Effective mass along ∇x from the ground state's density, in a body-centred cubic lattice with space group Im3̄m

In the infinite continuum, H = −∇² + (∇²√ρ)/√ρ has ground state √ρ, where

ρ = 1 − 0.2 C₁ − 0.04 C₂
C₁ = cos 2x cos y cos z + cyclic
C₂ = cos(2x + 2y) + cos(2x − 2y) + cyclic

For small k along ∇x the lowest band is φ|k|². Bound φ = m/m*, which is also a mean-field condensate's superfluid fraction at this density. “+ cyclic” adds the two images, under x → y → z → x, of all the terms before it in its sum.

Bounds are rounded outwards (lower ones down, upper ones up). Percentages come from the printed numbers.

For periodic u, the state √ρ exp(iκ(x + u)) has energy κ²J, where J = ⟨ρ|∇(x + u)|²⟩ is a mean over the cell. The best u is exact to order κ², so φ = min J. Subdivision and a term-by-term estimate prove 0.16 ≤ ρ ≤ 1.34, so φ ≥ 0.16. By Cauchy–Schwarz, any conserved current also gives a lower bound. A uniform one gives φ ≥ 1/⟨1/ρ⟩ ≥ 0.97, and straight streamlines (Leggett) the mean of each line's harmonic mean, φ ≥ 0.97. At fixed x, ρ averages to 1, so no u(x) improves on φ ≤ 1.

Any u has a residual r = ∇·ρ∇(x + u), and correcting it would lower J by exactly ⟨r (−∇·ρ∇)⁻¹ r⟩. Replacing ρ there by its extremes puts the minimum between J − R/0.16 and J − R/1.34, where R = ⟨r (−∇²)⁻¹ r⟩. These 24 waves are needed, with −∇²f = tf:

wave | t | mean square
f₁ = sin 2x cos y cos z | 6 | 1/8
f₂ = sin x cos 2y cos z + sin x cos y cos 2z | 6 | 1/4
f₃ = sin 2x cos 2y + sin 2x cos 2z | 8 | 1/2
f₄ = sin x cos y + sin x cos z | 2 | 1/2
f₅ = sin 2x | 4 | 1/2
f₆ = sin 3x cos y + sin 3x cos z | 10 | 1/2
f₇ = sin x cos 3y + sin x cos 3z | 10 | 1/2
f₈ = sin 3x cos 2y cos z + sin 3x cos y cos 2z | 14 | 1/4
f₉ = sin 2x cos 3y cos z + sin 2x cos y cos 3z | 14 | 1/4
f₁₀ = sin x cos 3y cos 2z + sin x cos 2y cos 3z | 14 | 1/4
f₁₁ = sin 4x | 16 | 1/2
f₁₂ = sin 4x cos y cos z | 18 | 1/8
f₁₃ = sin 3x cos 3y + sin 3x cos 3z | 18 | 1/2
f₁₄ = sin x cos 4y cos z + sin x cos y cos 4z | 18 | 1/4
f₁₅ = sin 4x cos 2y + sin 4x cos 2z | 20 | 1/2
f₁₆ = sin 2x cos 4y + sin 2x cos 4z | 20 | 1/2
f₁₇ = sin 3x cos 3y cos 2z + sin 3x cos 2y cos 3z | 22 | 1/4
f₁₈ = sin 2x cos 3y cos 3z | 22 | 1/8
f₁₉ = sin 4x cos 2y cos 2z | 24 | 1/8
f₂₀ = sin 2x cos 4y cos 2z + sin 2x cos 2y cos 4z | 24 | 1/4
f₂₁ = sin 4x cos 3y cos z + sin 4x cos y cos 3z | 26 | 1/4
f₂₂ = sin 3x cos 4y cos z + sin 3x cos y cos 4z | 26 | 1/4
f₂₃ = sin x cos 4y cos 3z + sin x cos 3y cos 4z | 26 | 1/4
f₂₄ = sin 4x cos 4y + sin 4x cos 4z | 32 | 1/2

∇x·∇C₁ = −2 f₁ − f₂ and ∇x·∇C₂ = −4 f₃. So u = 0 has r = 0.4 f₁ + 0.2 f₂ + 0.16 f₃ and R = 0.4²×(1/8)/6 + 0.2²×(1/4)/6 + 0.16²×(1/2)/8 ≈ 0.006600, giving 0.9587 ≤ φ ≤ 0.9951, which gains nothing from below. Next vary u in f₁, f₂ and f₃.

−∇·(C₁∇f₁) = (3/8) f₂ + (1/8) f₄ + (5/8) f₆ + (5/8) f₇ + (7/8) f₈ + (7/8) f₁₀ + f₁₁ + (9/8) f₁₃ + (5/4) f₁₅ + (11/8) f₁₇ + (3/2) f₁₉
−∇·(C₂∇f₁) = f₁ + 3 f₉ + 8 f₁₂ + 5 f₁₈ + 6 f₂₁
−∇·(C₁∇f₂) = (3/4) f₁ − (3/8) f₂ + (1/2) f₃ − (1/8) f₄ + (1/2) f₅ + (5/8) f₆ − (5/8) f₇ + (7/8) f₈ + (7/4) f₉ − (7/8) f₁₀ + (9/8) f₁₃ + (5/4) f₁₆ + (11/8) f₁₇ + (11/4) f₁₈ + (3/2) f₂₀
−∇·(C₂∇f₂) = −f₂ + 2 f₆ + 2 f₇ + 3 f₈ − 3 f₁₀ + 5 f₁₇ + 6 f₂₂ + 6 f₂₃
−∇·(C₁∇f₃) = f₂ + (1/2) f₄ + (3/2) f₆ + 2 f₈ + 2 f₁₀ + 5 f₁₂ + (5/2) f₁₄ + 3 f₁₇ + (7/2) f₂₁ + (7/2) f₂₂
−∇·(C₂∇f₃) = 4 f₃ + 8 f₁₁ + 24 f₁₉ + 12 f₂₀ + 8 f₂₄

With coefficients c₁, c₂ and c₃, J = 1 − 0.1 c₁ − 0.1 c₂ − 0.16 c₃ + 0.745 c₁² − 0.0375 c₁c₂ + 1.52875 c₂² − 0.1 c₂c₃ + 3.92 c₃². Near its minimum, u = 0.068 f₁ + 0.034 f₂ + 0.021 f₃ has J ≈ 0.993223 and
r = −0.00018 f₁ + 0.00139 f₂ − 0.00124 f₃ + 0.00295 f₄ + 0.0034 f₅ + 0.02177 f₆ + 0.00697 f₇ + 0.03033 f₈ + 0.02006 f₉ + 0.01027 f₁₀ + 0.02032 f₁₁ + 0.04276 f₁₂ + 0.02295 f₁₃ + 0.0105 f₁₄ + 0.017 f₁₅ + 0.0085 f₁₆ + 0.04745 f₁₇ + 0.0323 f₁₈ + 0.04056 f₁₉ + 0.02028 f₂₀ + 0.03102 f₂₁ + 0.02286 f₂₂ + 0.00816 f₂₃ + 0.00672 f₂₄.
Then R ≈ 0.000166 (its largest parts being 15% from f₁₇, 14% from f₆ and 9.9% from f₈), so 0.99218 ≤ φ ≤ 0.99310. The best u has the symmetry of ∇x·∇ρ, and all such waves up to a cutoff give:

symmetrized waves in u | J ≤ | φ ≥ | φ ≤ | width/(1 − φ) | time
5 with t ≤ 8 | 0.99322 | 0.99218 | 0.99310 | 13% | 1 ms
11 with t ≤ 14 | 0.99317 | 0.99231 | 0.99306 | 11% | 1 ms
26 with t ≤ 26 | 0.993000 | 0.992896 | 0.992988 | 1.3% | 1 ms
59 with t ≤ 50 | 0.992977 | 0.992957 | 0.992975 | 0.26% | 2 ms
137 with t ≤ 90 | 0.9929719 | 0.9929700 | 0.9929717 | 0.024% | 4 ms
307 with t ≤ 162 | 0.99297133 | 0.99297121 | 0.99297132 | 0.0016% | 9 ms

So 1.00707843 ≤ m*/m ≤ 1.00707855. Second order in ρ − 1 gives 1 − 0.006600, which is provably too high, by about 6.1% of 1 − φ.

Changing the modulation gives:

ρ | second order | certified φ
1 − 0.1 C₁ − 0.02 C₂ | 0.99835 | [0.99831, 0.99832]
1 + 0.1 C₁ + 0.02 C₂ | 0.99835 | [0.99836, 0.99837]
1 − 0.04 C₂ | 0.99840 | [0.99836, 0.99837]
1 − 0.2 C₁ | 0.99500 | [0.99486, 0.99487]